Temple and Lehmann bounds for the attractive Hellmann potential in the s wave

In the continuum in three dimensions, H = −½∇² + V(r) in atomic units, with V(r) = −(1 + 0.5e^(−r))/r. Bound the lowest level E with ℓ = 0, using N-term polynomials in r times r e^(−1.5r) or in r² times r e^(−0.6r²) as reduced radial functions. Errors are relative to the binding energy.

Bounds are rounded outwards (lower ones down, upper ones up), and Temple's parameter ρ is rounded down. Errors and the gap come from the printed numbers.

Temple's bound, E ≥ ⟨H⟩ − σ²/(ρ − ⟨H⟩) with σ² = ⟨H²⟩ − ⟨H⟩², follows from (H − E)(H − ρ) ≥ 0. It needs a ρ above ⟨H⟩ and no higher than the rest of this sector's spectrum. Interval arithmetic shows V ≥ −1.5/r. That Coulomb potential, a constant plus ½[−b/r] with b = 3, adds ½[−b²/(2n + 2)²] to that constant for n nodes. It therefore has its second level at ½[−(3/4)²] ≈ −0.2813, so take ρ = −0.29. For reference, node counting gives −0.800742479 < E < −0.800742477. The tables give the N-term Ritz upper bound, that state's variance and Temple bound, and Lehmann's lower bound. Brackets give errors from the middle of the node count's interval.

For u = r e^(−1.5r), Hu/u = 0.5/r − 1.125 − 0.5e^(−r)/r. ⟨1/r⟩ = 3/2 = 1.5 and ⟨e^(−r)/r⟩ = 27/32 = 0.84375, so ⟨H⟩ ≈ −0.796875. The square is 0.25/r² − 1.125/r + 1.265625 − 0.5e^(−r)/r² + 1.125e^(−r)/r + 0.25e^(−2r)/r², so ⟨H²⟩ ≈ 1.1250000 − 1.6875000 + 1.2656250 − 1.6875000 + 0.9492188 + 0.6750000 ≈ 0.6398438 and σ² ≈ 0.0048340. Temple subtracts 0.0048340/0.50688 ≈ 0.009537.
With u normalized and ru added, the matrices of 1, H and H² are S ≈ [[1, 1], [1, 1.33333]], H ≈ [[−0.796875, −0.835938], [−0.835938, −0.658203]] and G ≈ [[0.639844, 0.633047], [0.633047, 2.34746]]. From the unrounded entries, Ritz's equation is λ² + 0.1464844λ − 0.5228577 ≈ 0. Lehmann's bound, the best Temple bound in the span, is the root below ρ of det(G − ρH − λ(H − ρS)), here λ² − 4.847449λ − 4.543988 ≈ 0.
N | Ritz | its σ² | its Temple bound | Lehmann
1 | −0.79687 (0.48%) | 0.004834 | −0.8065 (0.72%) | −0.8065 (0.72%)
2 | −0.80003 (0.089%) | 0.00852 | −0.817 (2.0%) | −0.8041 (0.42%)
3 | −0.8007372 (0.00066%) | 0.000184 | −0.80110 (0.045%) | −0.800811 (0.0086%)
4 | −0.8007411 (0.00017%) | 0.0000452 | −0.800830 (0.011%) | −0.800754 (0.0014%)
6 | −0.8007424679 (1.3×10⁻⁶%) | 5.66×10⁻⁷ | −0.8007436 (0.00014%) | −0.80074260 (0.000015%)
At N = 6 (40 ms), the Ritz state's innermost 1% of probability carries 88% of σ², and its outermost 1% carries 1%. The node count's ρ = −0.152 would take Lehmann's bound to −0.800742532 (6.7×10⁻⁶%).

For u = r e^(−0.6r²), Hu/u = −1/r + 1.8 − 0.72r² − 0.5e^(−r)/r. ⟨1/r⟩ = 0.4√30/√π ≈ 1.236077, ⟨r²⟩ = 5/4 = 1.25 and ⟨e^(−r)/r⟩ ≈ 0.5973512, so ⟨H⟩ ≈ −0.634753. The square is 1/r² − 3.6/r + 3.24 + 1.44r − 2.592r² + 0.5184r⁴ + e^(−r)/r² − 1.8e^(−r)/r + 0.72r e^(−r) + 0.25e^(−2r)/r², so ⟨H²⟩ ≈ 2.400000 − 4.449879 + 3.240000 + 1.483293 − 3.240000 + 1.350000 + 1.532943 − 1.075232 + 0.241462 + 0.271569 ≈ 1.75416 and σ² ≈ 1.3512. Temple subtracts 1.3512/0.34475 ≈ 3.919.
Adding r²u gives S ≈ [[1, 1.25], [1.25, 2.60417]], H ≈ [[−0.634753, −0.822746], [−0.822746, −0.205087]] and G ≈ [[1.75416, 1.05966], [1.05966, 2.92834]]. From the unrounded entries, Ritz's equation is λ² − 0.190825λ − 0.524863 ≈ 0. Lehmann's is λ² + 1.57035λ − 9.54011 ≈ 0.
N | Ritz | its σ² | its Temple bound | Lehmann
1 | −0.634 (21%) | 1.35 | −4.56 (469%) | −4.56 (469%)
2 | −0.635 (21%) | 1.307 | −4.43 (453%) | −3.98 (397%)
3 | −0.730 (8.8%) | 1.242 | −3.56 (345%) | −2.72 (240%)
4 | −0.7329 (8.5%) | 1.29 | −3.65 (356%) | −2.63 (228%)
6 | −0.759 (5.2%) | 1.29 | −3.51 (338%) | −2.27 (183%)
8 | −0.771 (3.7%) | 1.277 | −3.43 (328%) | −2.09 (161%)
At N = 8 (1.5 s), the Ritz state's innermost 1% of probability carries 82% of σ², and its outermost 1% carries 1%.

With ρ = −0.29, the tables give at best −0.80074260 ≤ E ≤ −0.8007424679, a gap of 0.000016%.